Weighted Anderson clusters for the spin-½ Heisenberg orthogonal-dimer chain

Each cell n ∈ ℤ has spins aₙ, bₙ, cₙ and dₙ of length ½ (ħ = 1), and

H = Σₙ [aₙ·bₙ + aₙ·cₙ + bₙ·dₙ + cₙ·dₙ + bₙ·cₙ + dₙ·aₙ₊₁].

Bound the ground-state energy per cell, e, by sharing each coupling among its copies in a finite cluster, equally and then optimally.

Gaps come from the printed, rounded bounds.

If the translates of K add up to H, then e is at least K's lowest level. All bounds are verified and rounded outwards. On the consecutive sites a₁, b₁, c₁, d₁, a₂ (written a₁…a₂), equal shares give

K = a₁·b₁ + a₁·c₁ + b₁·d₁ + c₁·d₁ + b₁·c₁ + d₁·a₂.

The sectors of K begin at −1.952 for total spin ½ (5 multiplets), −0.741 for 3/2 (4) and 1.5 for 5/2 (1). The lowest is a root of 8λ³ + 20λ² + 6λ − 5. So e ≥ −1.952.

On a₁…a₃, equal shares give

K = (1/2) (a₁·b₁ + a₂·b₂ + a₁·c₁ + a₂·c₂ + b₁·d₁ + b₂·d₂ + c₁·d₁ + c₂·d₂ + b₁·c₁ + b₂·c₂ + d₁·a₂ + d₂·a₃).

The sectors of K begin at −1.897 for total spin ½ (42 multiplets), −1.493 for 3/2 (48), −0.778 for 5/2 (27), 0.254 for 7/2 (8) and 1.5 for 9/2 (1). So e ≥ −1.897.

The lowest multiplet has ⟨a₁·b₁⟩ = −0.499 and ⟨a₂·b₂⟩ = −0.468; ⟨a₁·c₁⟩ = −0.499 and ⟨a₂·c₂⟩ = −0.468; ⟨b₁·d₁⟩ = −0.47 and ⟨b₂·d₂⟩ = −0.40; ⟨c₁·d₁⟩ = −0.47 and ⟨c₂·d₂⟩ = −0.40; ⟨d₁·a₂⟩ = −0.20 and ⟨d₂·a₃⟩ = −0.42. To first order, moving part of a positive coupling to a copy with a higher mean raises the level. Optimizing and rounding gives

K = 0.05 a₁·b₁ + 0.95 a₂·b₂ + 0.05 a₁·c₁ + 0.95 a₂·c₂ + 0.45 b₁·d₁ + 0.55 b₂·d₂ + 0.45 c₁·d₁ + 0.55 c₂·d₂ + 0.1 b₁·c₁ + 0.9 b₂·c₂ + 0.75 d₁·a₂ + 0.25 d₂·a₃.

The sectors of K begin at −1.8471 for total spin ½, −1.774 for 3/2, −1.277 for 5/2, −0.402 for 7/2 and 1.5 for 9/2. So e ≥ −1.8471. This cluster's −1.8469 in the table below uses the shares before rounding.

Matrix-product states of bond dimension χ give e ≤ −1.617 (χ = 2), −1.8358 (χ = 4), −1.8388 (χ = 8) and −1.83891 (χ = 16 to 48). For 14 of the 34 clusters tried, picked by their results, the table has the lower bound with equal shares, that level's total spin, and the bound with optimized shares. A gap is the distance to −1.83891 as a fraction of |e| ≈ 1.83891.

cluster | spins | states | equal shares | total spin | gap | optimized | gap | time
a₁…a₂ | 5 | 32 | −1.952 | ½ | 6.1% | −1.952 | 6.1% | 0.01 s
d₁…a₃ | 6 | 64 | −1.861 | 1 | 1.2% | −1.861 | 1.2% | 0.01 s
a₁…c₂ | 7 | 128 | −1.963 | ½ | 6.7% | −1.861 | 1.2% | 0.03 s
b₁…a₃ | 8 | 256 | −1.921 | 1 | 4.5% | −1.861 | 1.2% | 0.03 s
a₁…a₃ | 9 | 512 | −1.897 | ½ | 3.2% | −1.8469 | 0.43% | 0.06 s
b₁…c₃ | 10 | 1024 | −1.8455 | 1 | 0.36% | −1.8434 | 0.24% | 0.05 s
a₁…c₃ | 11 | 2048 | −1.911 | ½ | 3.9% | −1.8422 | 0.18% | 0.1 s
a₁…d₃ | 12 | 4096 | −1.892 | 0 | 2.9% | −1.8422 | 0.18% | 0.3 s
b₁…a₄ | 12 | 4096 | −1.896 | 0 | 3.1% | −1.8409 | 0.11% | 0.3 s
c₁…b₄ | 12 | 4096 | −2.107 | 0 | 15% | −1.8447 | 0.31% | 0.5 s
d₁…c₄ | 12 | 4096 | −1.896 | 0 | 3.1% | −1.8409 | 0.11% | 0.2 s
a₁…a₄ | 13 | 8192 | −1.878 | ½ | 2.1% | −1.8405 | 0.086% | 0.5 s
b₁…c₄ | 14 | 16384 | −1.8431 | 0 | 0.23% | −1.8408 | 0.10% | 8 s
d₁…a₅ | 14 | 16384 | −1.857 | 1 | 0.98% | −1.83989 | 0.053% | 1 s

So −1.83989 ≤ e ≤ −1.83891. The lower bound comes from the row d₁…a₅, by a separate certificate that is not printed. Optimized, a₁…c₃ already beats the −1.8431 of 14 spins with equal shares. The cluster c₁…b₄, which cuts a₁·c₁, b₁·d₁, b₁·c₁ on the left and a₄·c₄, b₄·d₄, b₄·c₄ on the right, leaves an optimized gap of 0.00579, which is 2.9 times the 0.00199 of d₁…c₄, which cuts b₁·d₁, c₁·d₁ on the left and b₄·d₄, c₄·d₄ on the right.

On d₁…a₅, the rounded shares below, listed from left to right, prove e ≥ −1.8400. This cluster's −1.83989 in the table above uses the shares before rounding. At the optimum, some state of the lowest level gives all copies of a term one mean. The means are uncertified.

term | copies' means at equal shares | new shares | common mean at the optimum | trial state
aₙ·bₙ | −0.44, −0.49, −0.48 | 0.15, 0.5, 0.35 | −0.474 | −0.475
aₙ·cₙ | −0.44, −0.49, −0.48 | 0.15, 0.5, 0.35 | −0.474 | −0.475
bₙ·dₙ | −0.48, −0.49, −0.44 | 0.34, 0.51, 0.15 | −0.474 | −0.475
cₙ·dₙ | −0.48, −0.49, −0.44 | 0.34, 0.51, 0.15 | −0.474 | −0.475
bₙ·cₙ | 0.25, 0.25, 0.25 | 0.33, 0.34, 0.33 | 0.250 | 0.250
dₙ·aₙ₊₁ | −0.32, −0.14, −0.14, −0.32 | 0.07, 0.43, 0.43, 0.07 | −0.194 | −0.191

Periodic rings have the uncertified energies per cell −1.8605 for 2 cells (below [−1.83989, −1.83891]), −1.8355 for 3 (above) and −1.8395 for 4 (inside).